Building Bazley's bound for ¹A₁, ³A₁ and ³B₂ in LiHeH₂⁵⁺ (75° rhombus, R = 1.25 bohr)

Two electrons move in the continuum around fixed nuclei: H(1), Li, H(2) and He go round a rhombus of side R, whose angle at H(1) is 75°, where R = 1.25. In atomic units Ĥ = h₁ + h₂ + 1/r₁₂, with h = −∇²/2 − 1/r_H(1) − 3/r_Li − 1/r_H(2) − 2/r_He. Energies omit the nuclear repulsion, 2·2/1.25 + 2·3/1.25 + 6/1.5219 + 1/1.9834 ≈ 12.447. The point group is C2v, with H(1) at (0, 0.99, −0.11), Li at (0, 0, 0.65), H(2) at (0, −0.99, −0.11) and He at (0, 0, −0.87). In each of the sectors ¹A₁ (totally symmetric), ³A₁ and ³B₂ (transforming like y), the levels are E₀ ≤ E₁ ≤ …, with each multiplet counted once. Which configurations carry the lower bound on E₀?

Bounds are rounded outwards (lower ones down, upper ones up). Gaps and percentages come from the printed numbers.

The states of h below −1.85 are counted by the eigenvalues above 1 of its Birman–Schwinger kernel. Expanding that in 1540 Sturmians, with a bound on the rest, shows that eigenvalue number 14 is at most 0.969, so there are only 13: 6×a₁ + 3×b₂ + 3×b₁ + a₂. Gaussian orbitals |i⟩ approximate those, and 3×a₁ + b₂ + 2×b₁ more, marked °, allow for correlation. Bounds on their residuals prove h ≥ Σ eᵢ|i⟩⟨i| − 1.85(1 − P), where P projects on all 19. These are the main ones used below, with their radius about the centre of charge, their mean inverse distance from each kind of centre (which shows where they sit) and their e:

orbital | √⟨r²⟩ | ⟨1/r_H(1)⟩ | ⟨1/r_Li⟩ | ⟨1/r_He⟩ | e
1a₁ | 0.810 | 0.85 | 2.86 | 0.74 | −7.513
2a₁ | 1.03 | 0.86 | 0.99 | 1.97 | −5.528
1b₂ | 1.24 | 1.12 | 0.88 | 0.78 | −4.255
3a₁ | 1.4 | 0.96 | 0.93 | 1.08 | −3.396
4a₁ | 1.8 | 0.60 | 0.88 | 0.62 | −3.044
2b₂ | 1.7 | 0.69 | 0.74 | 0.69 | −2.686
5a₁ | 2.1 | 0.58 | 0.66 | 0.66 | −2.470
3b₂ | 2.5 | 0.54 | 0.50 | 0.46 | −2.092
8a₁° | 1.7 | 0.75 | 1.27 | 0.70 | −1.498
9a₁° | 1.7 | 0.89 | 1.97 | 0.70 | −0.974

Without repulsion a configuration has its bare energy, the sum of its e. A state with an electron outside P is only known to lie above −7.513 − 1.85 = −9.363, a ceiling on every bound from these orbitals. Bazley's projection restores part of the repulsion: by Cauchy–Schwarz, 1/r₁₂ is at least the operator that is (Q r₁₂ Q)⁻¹ on a set Q of configurations and 0 elsewhere, so that replacement lowers every level. A bound is set either by an eigenvalue of the matrix inside Q or by something left outside. Q starts from the lowest configuration. Each later step adds the lowest one outside if that holds the bound down, and otherwise the one that gains most at that step. The first few give a certificate: with their bare energies D on a diagonal and a rounded matrix M ≥ Q r₁₂ Q, completing squares in D + M⁻¹ − x leaves as many negative ones as there are eigenvalues below x. That is done with the exact M⁻¹ and shown rounded, without terms under 0.0005, and rounding M and x can leave it a little below the table's row for the same configurations. The conclusions use each table's last row, and not these short certificates.

¹A₁ has 9·10/2 (a₁⊗a₁) + 4·5/2 (b₂⊗b₂) + 5·6/2 (b₁⊗b₁) + 1·2/2 (a₂⊗a₂) = 71 configurations. From above, 256 correlated Gaussians give −13.4442, which leaves 1.5818 to recover from bare (1a₁)².

added to Q | its bare energy | bound set by | E₀ ≥ | recovered
(1a₁)² | −7.513 − 7.513 = −15.026 | Q's matrix | −13.743 | 81.1%
1a₁ 2a₁ | −7.513 − 5.528 = −13.041 | Q's matrix | −13.715 | 82.9%
1a₁ 4a₁ | −7.513 − 3.044 = −10.557 | Q's matrix | −13.698 | 84.0%
1a₁ 8a₁° | −7.513 − 1.498 = −9.011 | Q's matrix | −13.683 | 84.9%
1a₁ 3a₁ | −7.513 − 3.396 = −10.909 | Q's matrix | −13.670 | 85.7%
1a₁ 9a₁° | −7.513 − 0.974 = −8.487 | Q's matrix | −13.655 | 86.7%
1a₁ 5a₁ | −7.513 − 2.470 = −9.983 | Q's matrix | −13.642 | 87.5%
all 71 |  | Q's matrix | −13.563 | 92.5%

For the first three, with x = −13.7:

rows of M | rows of M⁻¹, to four decimals | diagonal of D + M⁻¹ − x
0.780  −0.216  0.153 | 1.3586  0.2037  −0.1029 | 0.0326
−0.216  1.329  −0.221 | 0.2037  0.8009  0.0921 | 1.4599
0.153  −0.221  1.583 | −0.1029  0.0921  0.6545 | 3.7975

The quadratic form is about 3.798(v₃ − 0.027v₁ + 0.024v₂)² + 1.458(v₂ + 0.141v₁)² + 0.0007v₁². Outside Q nothing is below (2a₁)² at −11.056, so E₀ ≥ −13.7, against the table's −13.698.

³A₁ has 9·8/2 (a₁⊗a₁) + 4·3/2 (b₂⊗b₂) + 5·4/2 (b₁⊗b₁) = 52 configurations. From above, 256 correlated Gaussians give −12.3144, which leaves 0.7266 to recover from bare 1a₁ 2a₁.

added to Q | its bare energy | bound set by | E₀ ≥ | recovered
1a₁ 2a₁ | −7.513 − 5.528 = −13.041 | Q's matrix | −12.381 | 90.8%
2a₁ 4a₁ | −5.528 − 3.044 = −8.572 | Q's matrix | −12.370 | 92.3%
2a₁ 8a₁° | −5.528 − 1.498 = −7.026 | Q's matrix | −12.363 | 93.3%
1a₁ 5a₁ | −7.513 − 2.470 = −9.983 | Q's matrix | −12.356 | 94.3%
1a₁ 4a₁ | −7.513 − 3.044 = −10.557 | Q's matrix | −12.352 | 94.8%
1a₁ 3a₁ | −7.513 − 3.396 = −10.909 | Q's matrix | −12.348 | 95.4%
1a₁ 9a₁° | −7.513 − 0.974 = −8.487 | Q's matrix | −12.345 | 95.8%
all 52 |  | Q's matrix | −12.333 | 97.4%

For the first three, with x = −12.364:

rows of M | rows of M⁻¹, to four decimals | diagonal of D + M⁻¹ − x
1.516  −0.242  −0.145 | 0.6813  0.0933  0.0705 | 0.0043
−0.242  2.099  −0.438 | 0.0933  0.5122  0.1201 | 4.3042
−0.145  −0.438  1.981 | 0.0705  0.1201  0.5365 | 5.8745

The quadratic form is about 5.875(v₃ + 0.012v₁ + 0.020v₂)² + 4.302(v₂ + 0.021v₁)² + 0.0015v₁². Outside Q nothing is below 1a₁ 3a₁ at −10.909, so E₀ ≥ −12.364, against the table's −12.363.

³B₂ has 9·4 (a₁⊗b₂) + 5·1 (b₁⊗a₂) = 41 configurations. From above, 256 correlated Gaussians give −10.9945, which leaves 0.7735 to recover from bare 1a₁ 1b₂.

added to Q | its bare energy | bound set by | E₀ ≥ | recovered
1a₁ 1b₂ | −7.513 − 4.255 = −11.768 | Q's matrix | −11.076 | 89.5%
1a₁ 3b₂ | −7.513 − 2.092 = −9.605 | Q's matrix | −11.064 | 91.0%
1b₂ 4a₁ | −4.255 − 3.044 = −7.299 | Q's matrix | −11.058 | 91.8%
1b₂ 8a₁° | −4.255 − 1.498 = −5.753 | Q's matrix | −11.053 | 92.4%
1a₁ 2b₂ | −7.513 − 2.686 = −10.199 | Q's matrix | −11.048 | 93.1%
1b₂ 3a₁ | −4.255 − 3.396 = −7.651 | Q's matrix | −11.045 | 93.5%
2a₁ 2b₂ | −5.528 − 2.686 = −8.214 | Q's matrix | −11.042 | 93.9%
all 41 |  | Q's matrix | −11.026 | 95.9%

For the first three, with x = −11.059:

rows of M | rows of M⁻¹, to four decimals | diagonal of D + M⁻¹ − x
1.445  −0.272  −0.182 | 0.7140  0.0760  0.0604 | 0.0050
−0.272  2.498  0.072 | 0.0760  0.4088  −0.0076 | 1.8628
−0.182  0.072  2.060 | 0.0604  −0.0076  0.4910 | 4.2510

The quadratic form is about 4.251(v₃ + 0.014v₁ − 0.002v₂)² + 1.863(v₂ + 0.041v₁)² + 0.0010v₁². Outside Q nothing is below 1a₁ 2b₂ at −10.199, so E₀ ≥ −11.059, against the table's −11.058.

Taking out of the full Q every configuration with an orbital of one symmetry lowers the bounds by:

orbitals | ¹A₁ | ³A₁ | ³B₂
a₁ | 1.463 (to bare (1a₁)²) | 0.708 (to bare 1a₁ 2a₁) | 0.742 (to bare 1a₁ 1b₂)
b₂ | 0.012 | 0.002 | 0.742 (to bare 1a₁ 1b₂)
b₁ | 0.016 | 0.002 | 0.002
a₂ | under 0.001 | unused | 0.002

The full bounds took 22 s. In the vector that attains each (uncertified), the slack comes from the projected repulsion and from replacing h by e. Those two parts reach from the unrounded bound up to that vector's own true energy, and so need not add up to the gap to the Gaussians' upper bound. That gap is also given relative to the ionization energy (the ion's ground energy, from a separate trial function, less this level's upper bound: −7.511 + 13.444 = 5.933 for ¹A₁, −7.511 + 12.314 = 4.803 for ³A₁, −7.511 + 10.994 = 3.483 for ³B₂).

sector | leading weights | true − projected repulsion | ⟨h₁ + h₂⟩ − bare | gap
¹A₁ | (1a₁)² 0.954, 1a₁ 2a₁ 0.036, 1a₁ 4a₁ 0.0022 | 1.4766 − 1.3473 = 0.1293 | 0.0089 | 0.1188 (2.0%)
³A₁ | 1a₁ 2a₁ 0.996, 1a₁ 3a₁ 0.0010, 1a₁ 4a₁ 0.00090 | 0.7109 − 0.6967 = 0.0142 | 0.0052 | 0.0186 (0.39%)
³B₂ | 1a₁ 1b₂ 0.992, 1a₁ 2b₂ 0.0035, 1a₁ 3b₂ 0.0020 | 0.7584 − 0.7258 = 0.0326 | 0.0043 | 0.0315 (0.90%)